Beyond T2 with three-electron density matrices: FOO⁺ with O1–O2 at 1.9 Å, (8e, 7o)

The model geometry is Cs, with these bond lengths in Å: O1–O2 1.12; O2–F 1.43. Angle: F–O2–O1 114°. From there O1–O2 is set to 1.9 Å, the pieces moving rigidly. H is the Coulomb Hamiltonian of 8 electrons in the 7 natural orbitals of a ¹A′ CASSCF/cc-pVDZ solution, with 8 inner orbitals (8 a′) kept full. This finite model is defined by its integrals in double precision, and its lower bounds say nothing about the continuum.

Orbitals (Cs labels; main atomic weights):
1 (a″): π(O2–F); F 2p 86%, O2 2p 14%
2 (a′): σ(O2–F); F 2p 50%, O2 2p 47%
3 (a′): σ(O1–O2); O2 2p 59%, O1 2p 38%
4 (a″): π(O1–O2); O2 2p 47%, O1 2p 45%
5 (a″): π*(O1–O2); O1 2p 55%, O2 2p 38%
6 (a′): σ*(O1–O2); O1 2p 60%, O2 2p 35%
7 (a′): σ*(O2–F); F 2p 46%, O2 2p 45%

The determinant Φ with occupations |2222000⟩ lies at −248.0906 hartree. E is H's lowest singlet eigenvalue, in millihartree (mEh) from there, and −E will be called the correlation energy. How much of the gap that the two-electron conditions leave do the four three-electron conditions close, and which of them matter?

Energy bounds are rounded outwards (lower ones down, upper ones up). The gaps and percentages that follow come from the printed numbers, except the last sentence's shares, which are rounded to add up to 100%.

⟨H⟩ is linear in the one- and two-electron density matrices (the moments), so its minimum under conditions that every state obeys is a lower bound, here certified in interval arithmetic. The minimizing moments are called the optimum. With annihilators a, occupations n = a†a and their total N, ⟨B†B⟩ ≥ 0 for any linear combination B of monomials aa (D), a†a† (Q) or a†a (G). For aaa (T1) or a†aa (T2), the three-electron terms cancel in ⟨B†B + BB†⟩ ≥ 0. The moments are spin-invariant, and obey the sum rules ⟨X(N − 8)⟩ = ⟨XS_z⟩ = 0 for X = 1 or a†a.

Full CI (254 ¹A′ functions) gives a state Ψ with the leading weights |2222000⟩ 0.472, |2220200⟩ 0.240, |2211110⟩ 0.081, |2202020⟩ 0.065, |2200220⟩ 0.050, |2022002⟩ 0.021. With such a weight, Φ may lie well above the Hartree–Fock determinant, which would make relative gaps look smaller. Ψ proves E ≤ −456.164 and is numerically exact, so a lower bound's gap to that is its own slack. With two-electron moments alone:
conditions | E ≥ | gap | gap over −E | seconds
DQG | −489.1 | 32.936 | 7.2% | 0.3
DQG+T1 | −475.52 | 19.356 | 4.2% | 0.5
DQG+T1+T2 | −464.58 | 8.416 | 1.8% | 2.5

T1 and T2 each ask only that a sum of two squares be positive. With three-electron moments as further unknowns, each square can be held positive alone: ⟨B†B⟩ ≥ 0 for B of type aaa (D3) and a†a†a† (Q3), which add up to T1, and a†aa (E3) and a†a†a (F3), which add up to T2. The sum rules, now also with X = a†a†aa, tie the 56 electron triples to the 28 pairs. The unknowns grow from 353 to 3,871, and the new conditions are matrices of these sizes, by spatial symmetry.
operators | a′ | a″
D3, Q3, spin 1/2 | 56 | 56
D3, Q3, spin 3/2 | 16 | 19
E3, F3, spin 1/2 | 172 | 171
E3, F3, spin 3/2 | 72 | 75

Each line below adds some of them to DQG+T1+T2. An eigenvalue is the least value of a condition's mean square over B with coefficients of norm 1, and the last column has those below −10⁻⁵ of the conditions left out, at the optimum found. That optimum is uncertified. Its three-electron moments do not enter ⟨H⟩ and need not be unique, so one violated inequality can sometimes be mended at no cost, even where the whole condition cannot.
added | E ≥ | gap over −E | share of the DQG+T1+T2 gap closed | seconds | eigenvalues
D3 and Q3 | −464.50 | 1.8% | 1.0% | 45 | E3 −0.045, F3 −0.047
E3 | −458.38 | 0.49% | 74% | 61 | D3 −0.00047, Q3 −0.0050, F3 −0.0063
F3 | −456.853 | 0.15% | 92% | 48 | D3 −0.0013, Q3 −0.00035, E3 −0.0025
E3 and F3 | −456.515 | 0.077% | 96% | 54 | D3 −0.00005, Q3 −0.00015
all four | −456.468 | 0.067% | 96% | 59 | –

With D3 and Q3, the optimum violates F3, for example on orbitals 2 [σ(O2–F)], 5 [π*(O1–O2)] and 6 [σ*(O1–O2)]. Take B₁ = a†₂↑a†₅↑a₂↓ and B₂ = a†₅↑a†₆↑a₆↓.
rounded mean of | Ψ | optimum
B₁†B₁ = (1−n₂↑)n₂↓(1−n₅↑) = n₂↓ − n₂↑n₂↓ − n₂↓n₅↑ + n₂↑n₂↓n₅↑ | 0.008 | 0.003
B₂†B₂ = (1−n₅↑)(1−n₆↑)n₆↓ | 0.005 | −0.002
B₁†B₂ = −(1−n₅↑)a†₂↓a†₆↑a₆↓a₂↑ | 0.000 | −0.007
The last column's −0.002 for B₂ is already impossible, and the cross term makes it worse. For B = B₁ + B₂, ⟨B†B⟩ = 0.003 − 0.002 − 2×0.007 = −0.013, against 0.013 in Ψ. T2 lets this pass, because the optimum's ⟨BB†⟩ is about 0.050, which makes up for it. Imposing this 2×2 block alone gains next to nothing.

With E3, the optimum violates F3, for example on orbitals 1 [π(O2–F)], 4 [π(O1–O2)] and 5 [π*(O1–O2)]. Take B₁ = a†₁↑a†₅↑a₁↓ and B₂ = a†₁↑a†₄↑a₁↓.
rounded mean of | Ψ | optimum
B₁†B₁ = (1−n₁↑)n₁↓(1−n₅↑) = n₁↓ − n₁↑n₁↓ − n₁↓n₅↑ + n₁↑n₁↓n₅↑ | 0.0006 | 0.0007
B₂†B₂ = (1−n₁↑)n₁↓(1−n₄↑) | 0.0005 | 0.0003
B₁†B₂ = −(1−n₁↑)n₁↓a†₄↑a₅↑ | −0.0005 | −0.0014
In the last column the cross term's size exceeds the Cauchy–Schwarz limit √(0.0007×0.0003) = 0.0005. For B = B₁ + B₂, ⟨B†B⟩ = 0.0007 + 0.0003 − 2×0.0014 = −0.0018, against 0.0001 in Ψ. T2 lets this pass, because the optimum's ⟨BB†⟩ is about 0.033, which makes up for it. Imposing this 2×2 block alone gains next to nothing.

With F3, the optimum violates E3, for example on orbitals 2 [σ(O2–F)], 3 [σ(O1–O2)], 4 [π(O1–O2)], 6 [σ*(O1–O2)] and 7 [σ*(O2–F)]. Take B₁ = a†₄↓a₂↓a₂↑, B₂ = a†₄↓a₃↓a₃↑, B₃ = a†₄↓a₆↓a₆↑ and B₄ = a†₄↓a₇↓a₇↑.
rounded mean of | Ψ | optimum
B₁†B₁ = n₂↑n₂↓(1−n₄↓) = n₂↑n₂↓ − n₂↑n₂↓n₄↓ | 0.33359 | 0.32908
B₂†B₂ = n₃↑n₃↓(1−n₄↓) | 0.25924 | 0.25469
B₃†B₃ = (1−n₄↓)n₆↑n₆↓ | 0.05529 | 0.05536
B₄†B₄ = (1−n₄↓)n₇↑n₇↓ | 0.01615 | 0.01620
B₁†B₂ = (1−n₄↓)a†₂↑a†₂↓a₃↓a₃↑ | 0.00081 | 0.00177
B₁†B₃ = (1−n₄↓)a†₂↑a†₂↓a₆↓a₆↑ | −0.00163 | −0.00210
B₁†B₄ = (1−n₄↓)a†₂↑a†₂↓a₇↓a₇↑ | −0.07101 | −0.07004
B₂†B₃ = (1−n₄↓)a†₃↑a†₃↓a₆↓a₆↑ | −0.11885 | −0.11714
B₂†B₄ = (1−n₄↓)a†₃↑a†₃↓a₇↓a₇↑ | −0.00221 | −0.00562
B₃†B₄ = (1−n₄↓)a†₆↑a†₆↓a₇↓a₇↑ | 0.00128 | 0.00060
For B = B₁ + 2B₂ + 4B₃ + 4B₄, the last column gives ⟨B†B⟩ = 0.32908 + 4×0.25469 + 16×0.05536 + 16×0.01620 + 4×0.00177 − 8×0.00210 − 8×0.07004 − 16×0.11714 − 16×0.00562 + 32×0.00060 = −0.02220, against 0.03971 in Ψ. T2 lets this pass, because the optimum's ⟨BB†⟩ is about 14, which makes up for it. Imposing this 4×4 block alone gains next to nothing.

The optima can be compared with Ψ. In this selection, n with no arrow counts both spins, and S is an orbital's spin.
rounded mean of | Ψ | all four | DQG+T1+T2 | DQG
n₁ | 1.968 | 1.968 | 1.961 | 1.951
n₂ | 1.869 | 1.868 | 1.863 | 1.848
n₃ | 1.647 | 1.647 | 1.618 | 1.644
n₄ | 1.279 | 1.283 | 1.348 | 1.327
n₅ | 0.751 | 0.747 | 0.686 | 0.706
n₆ | 0.354 | 0.354 | 0.385 | 0.363
n₇ | 0.132 | 0.133 | 0.140 | 0.160
a†₅↑a†₅↓a₄↓a₄↑ | −0.416 | −0.416 | −0.384 | −0.425
a†₆↑a†₆↓a₃↓a₃↑ | −0.312 | −0.312 | −0.302 | −0.344
a†₇↑a†₇↓a₂↓a₂↑ | −0.194 | −0.194 | −0.197 | −0.214
S₃·S₄ | −0.058 | −0.058 | −0.062 | −0.039
S₅·S₆ | −0.058 | −0.058 | −0.063 | −0.042

So −456.468 ≤ E ≤ −456.164. The three-electron conditions divide the gap by about 8.416/0.304 = 28, for 24 times the run time. What is left is the sum of the certificate's squares in Ψ. In the one found, before rounding, F3 holds 60%, E3 holds 33%, Q3 holds 5% and the others 2%.